Certified bond orders and spin correlations of 2,3-naphthoquinodimethane in the Hubbard model

The molecule is C₁₂H₁₀, with the SMILES C=C1C=C2C=CC=CC2=CC1=C. Its 12 carbons, numbered in that order, have one π orbital each, and the 13 bonds are 1–2–…–12, 2–11 and 4–9. The Hamiltonian is H = −t Σ hᵢⱼ + U Σ nᵢ↑nᵢ↓, where hᵢⱼ = Σσ (c†ᵢσ cⱼσ + h.c.) hops along a bond. Here t = 1 and U = 4, so energies are in units of t.

Consider the lowest state of this finite lattice model with 12 π electrons and total spin S = Sᶻ = 0, or the equal mixture if there are several. We bound its expectation values of 12 local operators X, such as h₅₆, n₁↑n₁↓ and S₅·S₆. A bond's order is ⟨hᵢⱼ⟩/2.

Bounds are rounded outwards (lower ones down, upper ones up, after a tiny safety margin that can shift even round values). Ratios and percentages come from the printed numbers.

The Hückel levels are ±2.370, ±1.843, ±1.370, ±1.169, ±0.843 and ±0.169, so 12 free electrons close a shell below a gap of 0.338. Atom by atom, the frontier orbitals are (0.49, 0.08, −0.39, −0.15, 0.22, 0.19, −0.19, −0.22, 0.15, 0.39, −0.08, −0.49) at −0.169 and (0.49, −0.08, −0.39, 0.15, 0.22, −0.19, −0.19, 0.22, 0.15, −0.39, −0.08, 0.49) at 0.169. A Lanczos vector of spin 0 over 853,776 determinants shows that the lowest singlet has ⟨H⟩ ≤ −7.2504, against −5.9957 for the best determinant found, a correlation energy of 1.2547. So that singlet's ⟨X⟩ lies between the least and greatest values over all moments that obey its ceiling on ⟨H⟩, make ⟨A†B⟩ a positive semidefinite matrix, and have ⟨A†Z⟩ = 0 for Z = Σnᵢ − 12 and the total Sᶻ and S⁺. They are also invariant under spin rotations, particle–hole conjugation and the symmetry (1↔12, 2↔11, 3↔10, 4↔9, 5↔8, 6↔7). A and B run over 1, cᵢσ, nᵢ, nᵢ↑nᵢ↓, cᵢ↑cᵢ↓ and the spins Sᵢ and the families below, together with adjoints, spin-rotated images and i ↔ j.

level | added | moments | ⟨H⟩ ≥ | room under the ceiling | room/correlation energy | seconds for all X
1 | nᵢ↓cᵢ↑ on the 12 atoms | 222 | −8.4538 | 1.2034 | 96% | 1.2
2 | Sᶻᵢcⱼ↑ + S⁻ᵢcⱼ↓ on the 13 bonds | 426 | −7.8040 | 0.5536 | 44% | 3.2
3 | Sᶻᵢcₖ↑ + S⁻ᵢcₖ↓ on the 18 pairs i, k two bonds apart; c†ᵢσ cⱼσ′ and cᵢσ cⱼσ′ on the 13 bonds; c†ⱼ↓cᵢ↑cᵢ↓ on the 13 bonds | 1691 | −7.5466 | 0.2962 | 24% | 68
4 | stationarity conditions, ⟨[H, A†B]⟩ = 0, true of any eigenstate, for A and B of the form cᵢ↑ or nᵢ↓cᵢ↑ | 1729 | −7.5439 | 0.2935 | 23% | 73

Each end of each interval on ⟨X⟩ has its own verified certificate.

X | free electrons | level 1 | level 2 | level 3 | level 4 | symmetry-averaged trial state
h₁₂ | 1.504 | [−0.02, 1.85] | [0.26, 1.69] | [0.429, 1.557] | [0.531, 1.370] | 1.079
h₂₃ | 1.030 | [−0.10, 1.73] | [0.20, 1.54] | [0.371, 1.412] | [0.458, 1.273] | 0.859
h₂,₁₁ | 0.752 | [−0.57, 1.78] | [−0.15, 1.54] | [0.072, 1.349] | [0.240, 1.168] | 0.705
h₃₄ | 1.311 | [−0.09, 1.75] | [0.23, 1.59] | [0.442, 1.468] | [0.527, 1.327] | 0.981
h₄₅ | 1.030 | [−0.10, 1.73] | [0.19, 1.53] | [0.369, 1.382] | [0.473, 1.235] | 0.847
h₅₆ | 1.504 | [−0.02, 1.85] | [0.33, 1.70] | [0.550, 1.586] | [0.655, 1.417] | 1.151
h₅₆ − h₂,₁₁ | 0.752 | [−1.23, 1.91] | [−0.74, 1.46] | [−0.434, 1.214] | [−0.210, 0.989] | 0.446
n₁↑n₁↓ | 0.250 | [−0.01, 0.24] | [0.004, 0.162] | [0.013, 0.136] | [0.028, 0.105] | 0.063
n₄↑n₄↓ | 0.250 | [0.01, 0.31] | [0.042, 0.230] | [0.062, 0.203] | [0.094, 0.181] | 0.130
S₁·S₃ | 0.000 | [−0.74, 0.74] | [−0.62, 0.71] | [−0.299, 0.211] | [−0.296, 0.201] | 0.136
S₂·S₁₁ | −0.053 | [−0.73, 0.73] | [−0.57, 0.19] | [−0.441, 0.116] | [−0.407, 0.111] | −0.151
S₅·S₆ | −0.212 | [−0.73, 0.73] | [−0.66, 0.05] | [−0.604, −0.074] | [−0.559, −0.089] | −0.398

Level 1 proves that the interaction lowers ⟨n₁↑n₁↓⟩. Level 2 proves that the interaction lowers ⟨n₄↑n₄↓⟩. No level proves that bond 5–6 has a higher order than 2–11, that the interaction lowers ⟨S₅·S₆⟩ or that the spins on atoms 1 and 3 are ferromagnetically correlated, as in the trial state. Subtracting level 4's intervals of h₅₆ and h₂,₁₁ would give [−0.513, 1.177], 1.41 times as wide as bounding the difference itself. Stationarity narrows the intervals by 3% for S₁·S₃ up to 38% for n₄↑n₄↓.

A worse trial state raises the ceiling. At level 3 the interval for h₂,₁₁ then grows like this:

ceiling raised by | room | interval | width/√room
0 | 0.2962 | [0.072, 1.349] | 2.3
0.3 | 0.5962 | [−0.191, 1.572] | 2.3
0.9 | 1.1962 | [−0.561, 1.818] | 2.2
4 | 4.2962 | [−1.680, 2.001] | 1.8

From the first row to the third, the width goes as the room to the power 0.45, near the ½ expected if the least energy at fixed ⟨X⟩ is quadratic in ⟨X⟩.